Charge transfer with four strictly correlated electrons on 10 sites of a face-centred cubic lattice

A finite lattice model has four electrons, at most one per site. With coordinates in units of 1/√2, the sites are A (2,0,0), B (1,1,0), C (0,2,0), D (2,2,0), E (1,3,0), F (1,0,1), G (0,1,1), H (2,1,1), J (1,2,1), K (3,2,1). The softened Coulomb pair energy 180/(r + 1) is rounded to w = 90, 75, 66, 60, 56 at squared distances r² = 1, 2, 3, 4, 5. For 0 ≤ x ≤ 0.9 the mean occupations are ρ = A 0.5, B 0.5, C 0.9 − x, D 0.2, E x, F 0.9 − x, G x, H 0.2, J 0.4, K 0.4. A plan is a mixture of configurations (lists of occupied sites) with these means, and V(x) is the least mean repulsion of any plan.

The pair energies are
   B  C  D  E  F  G  H  J  K
A 90 60 75 56 90 66 90 66 66
B    90 90 75 90 90 90 90 66
C       75 90 66 90 66 90 56
D          90 66 66 90 90 90
E             56 66 66 90 66
F                90 90 75 60
G                   75 90 56
H                      90 90
J                         75

Lower bounds. For a potential u on the sites, let c be the least of repulsion minus summed u over the 210 configurations. Averaging over a plan gives V(x) ≥ c + Σ u_i ρ_i(x), a line of slope u_E + u_G − u_C − u_F. Each u below is optimal at the stated x, and a configuration that attains c is in brackets.
1. At x = 0, u = (43, 84, 32, 45, 7, 49, 42, 64, 60, 0) has c = 486 − 223 = 263 (ABCH) and Σuρ = 182.2 − 32x, so V ≥ 445.2 − 32x.
2. At x = 0.9, u = (9, 52, 22, 43, 24, 13, 19, 43, 58, 0) has c = 467 − 143 = 324 (ABEJ) and Σuρ = 102.4 + 8x, so V ≥ 426.4 + 8x.
3. Lines 1 and 2 cross at x = 0.47, where u = (26, 69, 39, 43, 24, 32, 36, 45, 60, 0) has c = 443 − 155 = 288 (ABEG) and Σuρ = 153 − 11x, so V ≥ 441 − 11x.
4. Lines 1 and 3 cross at x = 0.2, where u = (32, 75, 39, 47, 22, 38, 36, 53, 62, 0) has c = 467 − 191 = 276 (ABEJ) and Σuρ = 167.6 − 19x, so V ≥ 443.6 − 19x.
5. Lines 2 and 3 cross at x ≈ 0.77, where u = (24, 67, 37, 43, 24, 28, 34, 43, 58, 0) has c = 443 − 149 = 294 (ABEG) and Σuρ = 144.4 − 7x, so V ≥ 438.4 − 7x.
6. Lines 1 and 4 cross at x ≈ 0.12, where u = (35, 78, 36, 47, 19, 41, 36, 56, 62, 0) has c = 467 − 194 = 273 (ABEJ) and Σuρ = 171.2 − 22x, so V ≥ 444.2 − 22x.
7. Lines 3 and 4 cross at x ≈ 0.33, where u = (28, 69, 39, 43, 24, 34, 36, 45, 60, 0) has c = 443 − 157 = 286 (ABEG) and Σuρ = 155.8 − 13x, so V ≥ 441.8 − 13x.
8. Lines 3 and 5 cross at x = 0.65, where u = (24, 67, 37, 41, 22, 30, 36, 43, 58, 0) has c = 443 − 149 = 294 (ABEG) and Σuρ = 145.8 − 9x, so V ≥ 439.8 − 9x.

Upper bounds. At both ends, and wherever the highest line changes, a plan attains it:
x = 0: 0.3 BCFK + 0.2 ACDF + 0.2 ACFJ + 0.1 ACHJ + 0.1 BCFH + 0.1 BFJK costs 0.3·428 + 0.2·432 + 0.2·447 + 0.1·462 + 0.1·492 + 0.1·456 = 445.2.
Lines 1 and 6, x = 1/10 = 0.1: 0.4 BCFK + 0.2 ACFJ + 0.1 ACDF + 0.1 ACHJ + 0.1 ADGJ + 0.1 BEFH costs 0.4·428 + 0.2·447 + 0.1·432 + 0.1·462 + 0.1·453 + 0.1·467 = 442.
Lines 6 and 4, x = 0.6/3 = 0.2: 0.4 BCFK + 0.2 ACFJ + 0.1 ABEJ + 0.1 ADGJ + 0.1 AEGH + 0.1 CDFH costs 0.4·428 + 0.2·447 + 0.1·467 + 0.1·453 + 0.1·419 + 0.1·453 = 439.8.
Lines 4 and 7, x = 1.8/6 = 0.3: 0.4 BCFK + 0.2 AEGH + 0.1 ABEJ + 0.1 ACFJ + 0.1 ADGJ + 0.1 CDFJ costs 0.4·428 + 0.2·419 + 0.1·467 + 0.1·447 + 0.1·453 + 0.1·462 = 437.9.
Lines 7 and 3, x = 0.8/2 = 0.4: 0.4 BCFK + 0.2 AEGH + 0.1 ABEJ + 0.1 ADGJ + 0.1 AEGJ + 0.1 CDFJ costs 0.4·428 + 0.2·419 + 0.1·467 + 0.1·453 + 0.1·434 + 0.1·462 = 436.6.
Lines 3 and 8, x = 1.2/2 = 0.6: 0.2 AEGJ + 0.2 BEFK + 0.2 BEGH + 0.1 ACDG + 0.1 ACJK + 0.1 ADGJ + 0.1 BCFK costs 0.2·434 + 0.2·413 + 0.2·462 + 0.1·432 + 0.1·413 + 0.1·453 + 0.1·428 = 434.4.
Lines 8 and 5, x = 1.4/2 = 0.7: 0.2 AEGJ + 0.2 BEFK + 0.2 BEGH + 0.1 ACDG + 0.1 ACJK + 0.1 ADGJ + 0.1 BEGK costs 0.2·434 + 0.2·413 + 0.2·462 + 0.1·432 + 0.1·413 + 0.1·453 + 0.1·419 = 433.5.
Lines 5 and 2, x = 12/15 = 0.8: 0.2 AEGJ + 0.2 BEGH + 0.2 BEGK + 0.1 ACJK + 0.1 ADEG + 0.1 ADGJ + 0.1 BEFK costs 0.2·434 + 0.2·462 + 0.2·419 + 0.1·413 + 0.1·419 + 0.1·453 + 0.1·413 = 432.8.
x = 0.9: 0.4 BEGK + 0.2 AEGJ + 0.1 ADEG + 0.1 ADGJ + 0.1 AEHJ + 0.1 BEGH costs 0.4·419 + 0.2·434 + 0.1·419 + 0.1·453 + 0.1·458 + 0.1·462 = 433.6.
Mixing neighbouring plans attains it in between, so V is exact throughout. Its greatest sag below its end-to-end chord is 3.44, and relative to that the largest gap was 165% with 2 lines, 29% with 3, 14% with 4, 6.7% with 5, 4.4% with 6 and 2.9% with 7.

At a kink two potentials are optimal, so their difference stops a combination of counts n from fluctuating:
x | slope | in every optimal plan
0.1 | −32 → −22 | 10n(E) + 6n(C) + 5n(DJ) + 4n(K) + n(BG) = 11
0.2 | −22 → −19 | 2n(CE) + n(DGJK) = 3
0.3 | −19 → −13 | 3n(E) + 2n(CGK) + n(J) − n(B) − 2n(H) = 3, and also n(ABDFH) = 2
0.4 | −13 → −11 | n(AF) = 1
0.6 | −11 → −9 | n(GK) = 1
0.7 | −9 → −7 | n(DE) − n(FG) = 0
0.8 | −7 → 8 | n(DEHJK) = 2
For any bias b between −7 and 8, V(x) − bx is least at x = 0.8.